Moment hierarchy for the spin-3/2 Heisenberg model on the kagome lattice with bonds across the hexagons, J = (−0.5, 1)

Spins 3/2 sit on the infinite kagome lattice with bonds across the hexagons. Its 2D cell has three sites (A1 to A3), and A2(0,1) is A2 shifted by (0,1) cells. Each cell's nine bonds form two symmetry classes:
class 1, J₁ = −0.5: A1–A2, A1–A2(0,1), A1–A3, A1–A3(−1,1), A2–A3, A2–A3(−1,0) (making a connected net)
class 2, J₂ = 1: A1–A1(1,0), A2–A2(1,−1), A3–A3(0,1) (diameters of the hexagons, making chains)
H = Σ J Sᵢ·Sⱼ counts each bond once, with ħ = 1. Bound the ground-state energy per site, e.

Bounds and proved ranges are rounded outwards (lower ends down, upper ends up), and a tiny safety margin can shift even round values. Gaps and percentages come from the printed numbers.

Let c₁, c₂ be the means of ⟨S·S⟩ over each class. Then e = −c₁ + c₂. Adding angular momenta shows −c₁ ≥ −9/4 on a bond and 2c₂ ≥ −6 on a two-arm star (A1, A1(1,0), A1(−1,0)). Multiplying by 1 and 0.5 and summing gives e ≥ −5.2500.

Any state bounds e from above. These repeat a unit along the given cell vectors, perhaps with commuting or disjoint gates on top, so that interval arithmetic can evaluate them on the infinite lattice.
optimized unit | repeated by | e ≤
twelve unentangled spins | (2,0) (0,2) | −3.375 + 10⁻⁶
twelve spins with 36 commuting gates exp(−iθSᶻSᶻ), one a bond, in local axes | (2,0) (0,2) | −3.6516
three 8-site clusters | (2,0) (2,−4) | −3.5740
two 6-site clusters joined by six 2-site gates | (2,0) (0,2) | −3.6811

The matrix ⟨P†Q⟩ over any list of operators is positive semidefinite in every state. A ground state averaged over symmetries keeps its energy, so entries can be equated under translations and 12 point operations, and many vanish or coincide by spin symmetries and time reversal. Optimizing over the remaining entries, or moments, is a semidefinite program, whose dual certificate is verified in interval arithmetic. The list is centred on A1, with 1 included, and reach is the sum of an operator's sites' distances from the centre, in bonds. For example, with A1, A2, A1(1,0) as sites 0 to 2, the matrix's real part, summed over components, includes
P \ Q | S₀ | S₁ | S₂ | iS₀×S₁ | iS₀×S₂
S₀ | 15/4 | c₁ | c₂ | −c₁ | −c₂
S₁ | c₁ | 15/4 | ⟨S₁·S₂⟩ | c₁ | 0
S₂ | c₂ | ⟨S₁·S₂⟩ | 15/4 | 0 | c₂
iS₀×S₁ | −c₁ | c₁ | 0 | 225/16 − c₁ − ⟨(S₀·S₁)²⟩ | (15/4)⟨S₁·S₂⟩ − Re⟨(S₀·S₁)(S₀·S₂)⟩
iS₀×S₂ | −c₂ | 0 | c₂ | (15/4)⟨S₁·S₂⟩ − Re⟨(S₀·S₁)(S₀·S₂)⟩ | 225/16 − c₂ − ⟨(S₀·S₂)²⟩

rung | operators added (how many) | moments | e ≥ | relative gap to −3.6811 | uncertified c₁, c₂ | seconds
1 | Sᵢ to reach 1 (7) | 6 | −5.6251 | 53% | 1.88, −3.75 | <0.1
2 | Sᵢ to reach 3 (53) | 47 | −5.6251 | 53% | 1.88, −3.75 | <0.1
3 | Sᵢ·Sⱼ on bonds to reach 5 (100) | 241 | −5.6251 | 53% | 1.88, −3.75 | 0.1
4 | Sᵢ×Sⱼ on bonds to reach 4 (50) | 389 | −3.8990 | 5.9% | 1.12, −2.78 | 0.3
5 | rank-2 SᵢSⱼ on bonds to reach 4 (50) | 389 | −3.8990 | 5.9% | 1.12, −2.78 | 0.4
6 | products of spins two steps apart to reach 2 (93) | 1131 | −3.8559 | 4.7% | 1.11, −2.75 | 1
7 | three-spin products to reach 2 (60) | 1356 | −3.8464 | 4.5% | 1.10, −2.75 | 2
8 | Sᵢ to reach 5 (161); Sᵢ·Sⱼ on bonds to reach 10 (406); Sᵢ×Sⱼ on bonds to reach 7 (202); rank-2 SᵢSⱼ on bonds to reach 7 (202); three-spin products to reach 3 (164) | 6811 | −3.7911 | 3.0% | 1.08, −2.71 | 150
Rank 2 is the symmetric traceless part of the tensor product, and pairs two steps apart get all three products. Three-spin products live on connected triples, as Sᵢ(Sⱼ·Sₖ) and Sᵢ·(Sⱼ×Sₖ). The levels of a two-arm star require 2c₂ ≥ −6, but rungs 1, 2 and 3 have −7.50, −7.50 and −7.50. Rung 4 has −5.56.

Starting from rung 7's −3.8464, each group of operators is either dropped or extended by one shell, and the extensions' gains were used to choose rung 8:
operators | e ≥ if dropped | next reach (how many) | moments | e ≥ if extended
Sᵢ | −3.9355 | 4 (99) | 1872 | −3.8278
Sᵢ·Sⱼ on bonds | −3.8712 | 6 (116) | 1434 | −3.8464
Sᵢ×Sⱼ on bonds | −3.9791 | 5 (100) | 1904 | −3.8264
rank-2 SᵢSⱼ on bonds | −3.8464 | 5 (100) | 1904 | −3.8464
products of spins two steps apart | −3.8740 | 3 (189) | 1809 | −3.8442
three-spin products | −3.8559 | 3 (164) | 2400 | −3.8364
Dropping Sᵢ×Sⱼ on bonds costs most, 0.1327 or 80% of that rung's gap. Of the extensions that were run, that of Sᵢ×Sⱼ on bonds gains most, 0.02 or 12% of that rung's gap.

Rung 8 raises the −5.2500 worked out above to −3.7911, with a separate certificate that isn't printed. So −3.7911 ≤ e ≤ −3.6811, which is 0.3061 to 0.4161 below the unentangled state's −3.375. Diagonalizing 9 sites with periods (1,1) (1,−2) gives an uncertified −2.1615, which the upper bound rules out for the infinite lattice. Minimizing and maximizing a mean under rung 7 and e ≤ −3.6811 bounds it too.
symmetry-averaged mean | rung 8, uncertified | best trial state | proved range
c₁ | 1.080 | 1.012 | 0.813 to 1.232
c₂ | −2.711 | −2.669 | −2.868 to −2.449
S·S on A1–A2(1,0) (2 steps) | −1.087 | not run | −1.342 to −0.726
S·S on A1–A1(0,1) (2 steps) | −0.0003 | not run | −0.261 to 0.234
S·S on A1–A2(0,−1) (3 steps) | 0.986 | not run | 0.221 to 1.452 (valid, but the solve stopped short)
S·S on A1–A1(1,1) (3 steps) | 0.001 | not run | −0.619 to 0.679
S·S on A1–A1(0,2) (4 steps) | 1.934 | not run | not run

At other values of J₁, rung 7 and a state with commuting gates, its repeating unit and angles chosen afresh for each row, give these bounds, beside the rung's uncertified means:
J₁ | e ≥ | e ≤ | relative gap | c₁ | c₂ | S·S on A1–A2(1,0)
−1.1 | −5.2111 | −4.9404 | 5.5% | 1.17 | −2.64 | −1.14
−0.9 | −4.7474 | −4.5045 | 5.4% | 1.15 | −2.68 | −1.14
−0.7 | −4.2917 | −4.0743 | 5.3% | 1.13 | −2.71 | −1.13
−0.3 | −3.4182 | −3.2399 | 5.5% | 1.04 | −2.80 | −1.06
−0.1 | −3.0310 | −2.8441 | 6.6% | 0.85 | −2.86 | −0.86
0.3 | −3.4485 | −3.2588 | 5.8% | −1.13 | −2.77 | 1.06